Sturmian bounds for H₆⁵⁺ as a piece of the face-centred cubic lattice

Nuclei 1–6, each of charge 1, are fixed at (0,1,1), (1,1,0), (2,0,0), (2,2,0), (3,1,0) and (4,1,1), in units of 1.2/√2. An electron in ℝ³, at distances r₁, …, r₆ from them, has H = −½Δ − 1/r₁ − … − 1/r₆ in atomic units. We enclose its ground energy E.

Bounds are rounded outwards (lower ones down, upper ones up), and the ratios Mv/v up for E's lower bound and down for its upper one. Gaps and percentages of −E come from the printed bounds.

The point group C₂v makes the sites within {1,6}, {2,5} and {3,4} equivalent. The table gives the distances Rᵢⱼ, the potential of the other charges Zⱼ, and ⟨H⟩ (rounded up) in each nucleus's own 1s orbital. Distances, overlaps and matrices are shown rounded, but used unrounded.
site | to 1 | to 2 | to 3 | to 4 | to 5 | to 6 | Σ Zⱼ/Rᵢⱼ | 1s energy
1 | 0 | 1.2 | 2.08 | 2.08 | 2.68 | 3.39 | 2.46 | −2.74
2 | 1.2 | 0 | 1.2 | 1.2 | 1.70 | 2.68 | 3.46 | −3.40
3 | 2.08 | 1.2 | 0 | 1.70 | 1.2 | 2.08 | 3.22 | −3.28
Site 2 gives E ≤ −3.40, and merging all 6 units of charge gives E ≥ −18.

In the inner product of −½Δ + k²/2, k/rᵢ = Σₙ Pᵢₙ/n, where Pᵢₙ projects on the n² Sturmians of shell n about site i (hydrogen orbitals, all with exponent k). So H ≥ −k²/2 exactly when K = Σ ZᵢPᵢₙ/n is at most k (Birman–Schwinger). Past shell N, replacing 1/n by 1/(N+1) raises K and gives a lower bound on E, while replacing it by 0 gives an upper bound. As Σₙ Pᵢₙ = 1, either leaves a finite matrix.

For N = 1, K ≤ 3 + ½Σ ZᵢPᵢ₁, and that sum's nonzero eigenvalues are those of Mᵢⱼ = S(Rᵢⱼ)Zⱼ, with the overlap S(R) = (1+kR)e^(−kR). For a positive v, the top one lies between the least and greatest (Mv)ᵢ/vᵢ (Collatz–Wielandt). At k = 3.65, S(1.2) = 0.067, S(1.70) = 0.015, S(2.08) = 0.0044, S(2.68) = 0.00060 and the rest are under 0.0005. Here are M, with its columns summed over equivalent sites, and a v:
M | 1,6 | 2,5 | 3,4 | v | Mv/v
1 | 1.000 | 0.068 | 0.009 | 1 | 1.077
2 | 0.068 | 1.015 | 0.135 | 1 | 1.218
3 | 0.009 | 0.135 | 1.015 | 1 | 1.159
So K ≤ 3 + 1.218/2 ≤ 3.65, and E ≥ −6.66125.
For the upper bound, K ≥ Σ ZᵢPᵢ₁. At k = 1.92, S(1.2) = 0.330, S(1.70) = 0.164, S(2.08) = 0.092, S(2.68) = 0.036 and S(3.39) = 0.011. Here are M, with its columns summed over equivalent sites, and a v:
M | 1,6 | 2,5 | 3,4 | v | Mv/v
1 | 1.011 | 0.366 | 0.185 | 3 | 1.927
2 | 0.366 | 1.164 | 0.660 | 5 | 2.042
3 | 0.185 | 0.660 | 1.164 | 5 | 1.934
So K reaches 1.927 ≥ 1.92, and E ≤ −1.8432.

More shells, with k tuned, give these bounds in interval arithmetic. Only functions invariant under C₂v are needed, as the ground state is positive.
N | functions | tail 6/(N+1) | lower | upper | gap/(−E) | time
1 | 3 | 3 | −6.45 | −1.90 | 110% | 20 ms
2 | 12 | 2 | −4.57 | −2.96 | 39% | 10 ms
3 | 30 | 3/2 | −4.24 | −3.65 | 14% | 20 ms
4 | 60 | 6/5 | −4.17 | −3.96 | 5.1% | 20 ms
6 | 168 | 6/7 | −4.136 | −4.102 | 0.82% | 40 ms
8 | 360 | 2/3 | −4.130 | −4.116 | 0.34% | 0.1 s
12 | 1092 | 6/13 | −4.1266 | −4.1223 | 0.10% | 1.0 s
14 | 1680 | 2/5 | −4.1261 | −4.1233 | 0.068% | 2.5 s
From N = 8 to 14 the gap falls like N^−2.9. The upper bound passes site 2's −3.40 by N = 3. An uncertified Ritz calculation in 294 Gaussians gives −4.1250.

A cut only misprices the weight beyond it. Here, uncertified, are the N = 14 trial state's weights ⟨Pᵢₙ⟩ in percent, the Gaussians' ⟨1/rᵢ⟩ = −∂E/∂Zᵢ, and the same derivative of the N = 2 lower bound.
site | n=1 | 2 | 3 | 4 | 5 | 6 | n>6 | ⟨1/rᵢ⟩ | at N=2
1 | 3.0 | 12.4 | 28.9 | 31.5 | 15.7 | 4.3 | 4.2 | 0.563 | 0.840
2 | 28.8 | 37.0 | 24.2 | 7.0 | 1.3 | 0.6 | 1.1 | 1.05 | 1.30
3 | 24.0 | 39.7 | 28.2 | 5.7 | 1.0 | 0.4 | 1.0 | 0.999 | 1.22
So ⟨−½Δ⟩ ≈ −4.125 + 2×0.563 + 2×1.05 + 2×0.999 ≈ 1.1. Cutting only some sites from 8 shells to 2 drops the lower bound from −4.130 to −4.393 for {1,6} (6.4% of −E), −4.179 for {2,5} (1.2%) and −4.171 for {3,4} (0.99%).

Changing the charge of {1,6}, at N = 8:
charge | E
0.25 | [−3.3062, −3.2984]
0.5 | [−3.5763, −3.5668]
0.75 | [−3.851, −3.839]
1 | [−4.130, −4.116]
1.25 | [−4.417, −4.400]
1.5 | [−4.714, −4.693]
E is concave in it, with slope −2⟨1/r₁⟩. So the chords from 1 to 0.25 and 1.5 prove 0.53 ≤ ⟨1/r₁⟩ ≤ 0.598.